A sum of squares for three coupled anharmonic coordinates

A particle in three dimensions has H = −∇² + V with V = 2x²y² + 2x²z² + 9z⁴ + 4x² + y²/2 (ħ²/2m = 1). E₀ is its lowest energy. Enclose E₀ between a sum of squares and a Gaussian.

Bounds are rounded outwards (lower ones down, upper ones up). Gaps and percentages come from the rounded numbers as printed.

For any real vector field W, H = ΣAᵢ†Aᵢ + U with Aᵢ = ∂ᵢ + Wᵢ and U = V + div W − |W|². So E₀ ≥ min U.

W = (2x/3, 2y/3, 2z/3) has div W = 2 and |W|² = 4x²/9 + 4y²/9 + 4z²/9, so
  U = 2x²y² + 2x²z² + 9z⁴ + 32x²/9 + y²/18 − 4z²/9 + 2
    = 9(z² − 2/81)² + 2x²y² + 2x²z² + 32x²/9 + y²/18 + 1454/729
and E₀ ≥ 1454/729 > 1.99.

W = (2x, 2y/3, 2z) has div W = 14/3 and |W|² = 4x² + 4y²/9 + 4z², so
  U = 2x²y² + 2x²z² + 9z⁴ + y²/18 − 4z² + 14/3
    = 9(z² − 2/9)² + 2x²y² + 2x²z² + y²/18 + 38/9
and E₀ ≥ 38/9 > 4.22.

Upper bound. Let ψ² be Gaussian with variances (α, β, δ) and mean 0, so that its kinetic energy is 1/(4α) + 1/(4β) + 1/(4δ). Here ⟨V⟩ = 2αβ + 2αδ + 27δ² + 4α + β/2. With α = 1/4, β = 1/2 and δ = 1/6, E₀ ≤ (1 + 1/2 + 3/2) + (1/4 + 1/12 + 3/4 + 1 + 1/4) = 16/3 < 5.34.

So 4.22 ≤ E₀ ≤ 5.34, a gap of 21% of the zero-point energy. Numerically (uncertified) E₀ ≈ 5.253. On the same scale the lower bounds 1.99 and 4.22 miss it by 62% and 20%, and the upper by 1.7%.